Glauber dynamics of a lattice gas on the rectangular lattice

Every site of the rectangular lattice (each site has 2 horizontal bonds and 2 vertical bonds) has a particle (●) or none (○). A configuration's weight has a factor 1/2 per horizontal bond with both ends occupied and 0 per vertical bond with both ends occupied. At rate 1 each site is redrawn given the rest. Bound the generator's least nonzero decay rate Δ, for all large periodic systems whose sides are multiples of 6 cells.

All bounds and ranges are rounded outwards (lower limits down, upper ones up). The percentage width comes from the printed bounds.

Dobrushin's bound. A one-site difference between two coupled copies heals at rate 1. It spreads to a neighbour no faster than its influence, the total variation by which it changes that neighbour's law. So Δ ≥ 1 − Σ influence. Throughout, outside neighbours are treated as independent, even if shared or adjacent, which only adds cases. A site's law, as one neighbour (the partner) changes, with one row for each value of its odds:
other neighbours | odds ●:○ without the partner | P(●) if the partner is ●, ○ | influence
horizontal bond:
horizontal ●, vertical ●● | 0:1 | 0, 0 | 0
horizontal ●, vertical ○○ | 1:2 | 1/5, 1/3 | 2/15
horizontal ○, vertical ○○ | 1:1 | 1/3, 1/2 | 1/6
vertical bond:
horizontal ●●, vertical ● | 0:1 | 0, 0 | 0
horizontal ●●, vertical ○ | 1:4 | 0, 1/5 | 1/5
horizontal ●○, vertical ○ | 1:2 | 0, 1/3 | 1/3
horizontal ○○, vertical ○ | 1:1 | 0, 1/2 | 1/2
Here 1 − (2·1/6 + 2·1/2) is −1/3, so it fails.

Pairs. Minus the generator is a sum H of projectors hₓ = 1 − (conditional average over site x), which commute unless adjacent, so H² ≥ H + Σ{h,h′} over bonds. Also {h,h′} ≥ −c(h + h′), with c the two sites' maximal correlation given the rest. The largest distinct values:
bond | their odds without each other | joint weights | c²
horizontal | 1:1, 1:1 | [[1,2], [2,2]] | 2²/(3·4·3·4) = 1/36
vertical | 1:1, 1:1 | [[0,1], [1,1]] | 1²/(1·2·1·2) = 1/4
So the largest c on each bond equals the largest influence, and this gains nothing on Dobrushin.

Clusters. A semidefinite program shares the products in H² among the bonds and the connected sets of k sites, so that each set's Σb{h,h′} + Σah is ≥ 0 for every boundary. Then Δ ≥ 1 − Σa, summed over the sets that contain a site.
k | shapes | boundary cases | Δ ≥ (each a constant) | Δ ≥ (each a depends on the neighbours) | unknowns in the latter | seconds
2 | 2 | 14 | fails (≈ −0.33) | fails (≈ −0.095) | 7 | 0.02
3 | 3 | 90 | fails (≈ −0.048) | 0.0750 | 38 | 0.08
4 | 9 | 545 | 0.0798 | 0.146 | 129 | 1
Without the positive products of non-neighbours, k = 4 gives none.

Upper bound. Δ ≤ ⟨H²⟩/⟨H⟩ for any test function. Take Σεₓuₓ, with u = 1, 0 on ●, ○ and ε alternating in sign. With dₓ = hₓuₓ, the ratio is 1 + 2Σ_bonds Re(ε*ε′)⟨dd′⟩/Σ_sites |ε|²⟨d²⟩. Each average lies between its extremes over all boundary conditions of a surrounding patch:
patch | ⟨d²⟩ | ⟨dd′⟩ horizontal | ⟨dd′⟩ vertical | Δ ≤
8 sites (0.02 s) | 0.074 to 0.248 | 0.005 to 0.0397 | 0.0219 to 0.0834 | 0.784
10 sites (0.02 s) | 0.074 to 0.244 | 0.005 to 0.0391 | 0.0219 to 0.0774 | 0.780
14 sites (0.04 s) | 0.074 to 0.175 | 0.005 to 0.0249 | 0.0219 to 0.0716 | 0.693
20 sites (0.8 s) | 0.091 to 0.175 | 0.0053 to 0.015 | 0.0232 to 0.0465 | 0.675
Per cell, the last is 1 + (−2·0.0053 − 2·0.0232)/(0.175). So 0.146 ≤ Δ ≤ 0.675, a width of 78% of the upper bound.